Stability against breakup of charges (−1, +3, −3, +1) of masses (10, 2, 2, 1)

Four point charges move in continuous three-dimensional space, with H = Σ pᵢ²/2mᵢ + Σᵢ<ⱼ qᵢqⱼ/rᵢⱼ and ħ = 1. Particles 1 to 4 have charges −1, +3, −3, +1 and masses 10, 2, 2, 1. E is the bottom of the spectrum, at zero total momentum. Labels such as 12 name groups of particles. Is there a bound state, and by how much?

All bounds are rounded outwards (lower ones down, upper ones up). Percentages come from the printed numbers and, except the first trial function's, are rounded down.

By the HVZ theorem the continuum starts at the lowest breakup into two fragments. A trial energy proves binding only against lower bounds on those. A fragment with no attraction counts as 0, and a pair with attraction −g/r and ν = 1/mᵢ + 1/mⱼ has −g²/(2ν). Triples are bounded below by a verified local energy (Barta) or by their pairs. Upper bounds come from Gaussians or from their own breakups. Rounded outwards:
12: g = 3, ν = 0.6, energy −7.5
14: g = 1, ν = 1.1, energy [−0.4546, −0.4545]
23: g = 9, ν = 1, energy −40.5
34: g = 3, ν = 1.5, energy −3
123: [−40.5552, −40.5000], not shown to be below its pair 23
124: [−7.5099, −7.5000], not shown to be below its pair 12
134: [−3.0056, −3.0000], not shown to be below its pair 34
234: [−40.5578, −40.5000], not shown to be below its pair 23

The breakups are:
fragments | their charges | energy
14 + 23 | 0, 0 | [−40.9546, −40.9545]
234 + 1 | +1, −1 | [−40.5578, −40.5000]
123 + 4 | −1, +1 | [−40.5552, −40.5000]
12 + 34 | +2, −2 | −10.5
124 + 3 | +3, −3 | [−7.5099, −7.5000]
134 + 2 | −3, +3 | [−3.0056, −3.0000]
13 + 24 | −4, +4 | 0
The lowest is 14 + 23.

A first trial function is exp(−Σ aᵢⱼrᵢⱼ²), with a₁₂ = 0.048, a₁₄ = 0.23, a₂₃ = 23, a₃₄ = 0.0080 and the rest zero. Its kinetic energy is (3/2)Σaν ≈ (3/2)(0.048 × 0.6 + 0.23 × 1.1 + 23 × 1 + 0.0080 × 1.5) ≈ 34.9. Each ⟨1/r⟩ is √(8/(πΩ)), where Ω is the pair's resistance in a network of conductances aᵢⱼ: Ω₁₂ = 17.94, Ω₁₃ = 17.98, Ω₁₄ = 4.222, Ω₂₃ = 0.04347, Ω₂₄ = 20.96, Ω₃₄ = 20.99. The potential energy is −3 × 0.3768 + 3 × 0.3763 − 0.7766 − 9 × 7.654 + 3 × 0.3486 − 3 × 0.3483 ≈ −69.7. The total, about −34.8, is 15% short of −40.9546.

Sums of such Gaussians, with every aᵢⱼ locally optimized as a random search adds terms, under a growing cap on their widths, give in ball arithmetic the upper bounds U. Margins are relative, and rounded down.
Gaussians | U | margin below −40.9546 | seconds
1 | −34.76 | −15.2% | 0.1
3 | −40.64 | −0.769% | 0.4
8 | −40.92 | −0.0845% | 1.1
20 | −40.9515 | −0.00757% | 1.9
60 | −40.9535 | −0.00269% | 3.1
200 | −40.9532 | −0.00342% | 9.4
With one Gaussian, this search's gain over the function above is lost in the rounding.

The best U stays 0.0010 above the fragments' upper bound, with ⟨r₃₄⟩ = 39 in the last trial state. So no binding is found, though these bounds don't exclude it. A separate splitting of H into triples gives E ≥ −41.08, so the binding energy is at most 0.126.